Thermal correlation of the spin-½ Kitaev–Heisenberg model on the hyperoctagon lattice at T = 16

The infinite hyperoctagon lattice has sites A, B, C and D in each cell (x,y,z). With a bare letter meaning cell 0, the bonds of type 1 are the translates of A–B and C–D(0,1,0); those of type 2 are the translates of A–C(1,0,0) and B–D; those of type 3 are the translates of A–D(0,0,−1) and B–C. Each site has Pauli matrices X, Y, Z, and H is the sum of 5 XᵢXⱼ + YᵢYⱼ + ZᵢZⱼ over bonds of type 1, XᵢXⱼ + 5 YᵢYⱼ + ZᵢZⱼ over bonds of type 2 and XᵢXⱼ + YᵢYⱼ + 5 ZᵢZⱼ over bonds of type 3. Bound ⟨X₁X₂⟩, where spin 1 is on A and spin 2 is on B, in any equilibrium state at temperature T = 16 that has all of H's symmetries.

Bounds are rounded outwards (lower ones down, upper ones up), unless marked "about". Gaps come from the printed numbers.

In equilibrium no local operator a can lower the free energy, which gives the energy–entropy balance ⟨a†[H,a]⟩/T ≥ ⟨a†a⟩ ln(⟨a†a⟩/⟨aa†⟩). The right side is convex, and so at least its tangent (1 + t)⟨a†a⟩ − c⟨aa†⟩ whenever c ≥ eᵗ.

Number the nearby sites 3 = C(1,0,0), 4 = D(0,0,−1), 5 = D, 6 = C. Then [H, X₁] = −2iZ₁Y₂ + 2iY₁Z₂ − 10iZ₁Y₃ + 2iY₁Z₃ − 2iZ₁Y₄ + 10iY₁Z₄ and [H, Z₁] = −10iY₁X₂ + 2iX₁Y₂ − 2iY₁X₃ + 10iX₁Y₃ − 2iY₁X₄ + 2iX₁Y₄, and so on. Symmetry, with complex conjugation, reduces the averages needed below to m₁ = ⟨X₁X₂⟩, m₂ = ⟨Z₁Z₂⟩, m₃ = ⟨X₂X₃⟩ and m₄ = ⟨Z₂Z₃⟩. Each inequality is scaled to whole numbers.

For a lower bound:
a = −iY₂ + X₁Z₂ − iY₁ + Z₁X₂ has ⟨a†a⟩ = 4 − 4m₁ + 8m₂, ⟨aa†⟩ = 4 + 4m₁ and ⟨a†[H,a]⟩ = 32 − 112m₁ + 32m₂ − 64m₃ − 16m₄, and with t = 1, c = 11/4 gives 5 + 12m₁ − 14m₂ − 4m₃ − m₄ ≥ 0.
a = −iY₂ + X₁Z₂ + iY₁ − Z₁X₂ has ⟨a†a⟩ = 4 − 4m₁ − 8m₂, ⟨aa†⟩ = 4 + 4m₁ and ⟨a†[H,a]⟩ = 48 − 128m₁ − 128m₂ + 96m₃ + 16m₄, and with t = 3/2, c = 9/2 gives 11 + 20m₁ + 12m₂ + 6m₃ + m₄ ≥ 0.
Added with weights 6, 7, these make 107 + 212m₁ + 18m₃ + m₄ ≥ 0. As no m exceeds 1 in size, m₁ ≥ −63/106, about −0.594.

For an upper bound:
a = X₁X₂ + Y₁Y₂ + Z₁Z₂ has ⟨a†a⟩ = 3 − 2m₁ − 4m₂, ⟨aa†⟩ = 3 − 2m₁ − 4m₂ and ⟨a†[H,a]⟩ = −80m₁ − 32m₂ + 96m₃ + 16m₄, and with t = 0, c = 1 gives −5m₁ − 2m₂ + 6m₃ + m₄ ≥ 0.
a = −iY₂ − X₁Z₂ − iY₁ − Z₁X₂ has ⟨a†a⟩ = 4 + 4m₁, ⟨aa†⟩ = 4 − 4m₁ + 8m₂ and ⟨a†[H,a]⟩ = −32 − 112m₁ − 32m₂ − 16m₃, and with t = −1/8, c = 23/26 gives −51 − 365m₁ + 132m₂ − 26m₃ ≥ 0.
a = −iY₂ − X₁Z₂ + iY₁ + Z₁X₂ has ⟨a†a⟩ = 4 + 4m₁, ⟨aa†⟩ = 4 − 4m₁ − 8m₂ and ⟨a†[H,a]⟩ = −48 − 128m₁ − 32m₂ − 16m₃, and with t = −1/4, c = 11/14 gives −20 − 99m₁ − 58m₂ − 7m₃ ≥ 0.
Added with weights 6, 1, 2, these make −91 − 593m₁ + 4m₂ − 4m₃ + 6m₄ ≥ 0. As no m exceeds 1 in size, m₁ ≤ −77/593, about −0.130.

Imposing this for every a on k connected sites, at 12 equally spaced t up to ±1.375, with stationarity and positive density matrices on k + 1 sites, is a semidefinite program. Gaps are relative to the size of a 14-site cluster's uncertified −0.27.
k | shapes of k sites | unknown averages | m₁ ≥ | m₁ ≤ | gap | time
1 | 1 | 2 | −1.000 | 0.172 | 434% | 0.08 s
2 | 1 | 4 | −0.520 | −0.159 | 134% | 0.1 s
3 | 1 | 41 | −0.402 | −0.184 | 81% | 0.8 s

At k = 3, the range is [−0.578, 0.578] without the balance inequalities, [−0.578, −0.184] with only the negative t, [−0.402, −0.154] with only the positive t, and [−0.406, −0.181] with four t up to ±1.125. Leaving out stationarity changes neither end by as much as 0.001. At other temperatures, with the t spaced to suit, it is [−0.088, −0.068] at T = 64, [−0.193, −0.119] at T = 32, [−0.578, −0.238] at T = 8 and [−0.578, −0.264] at T = 4.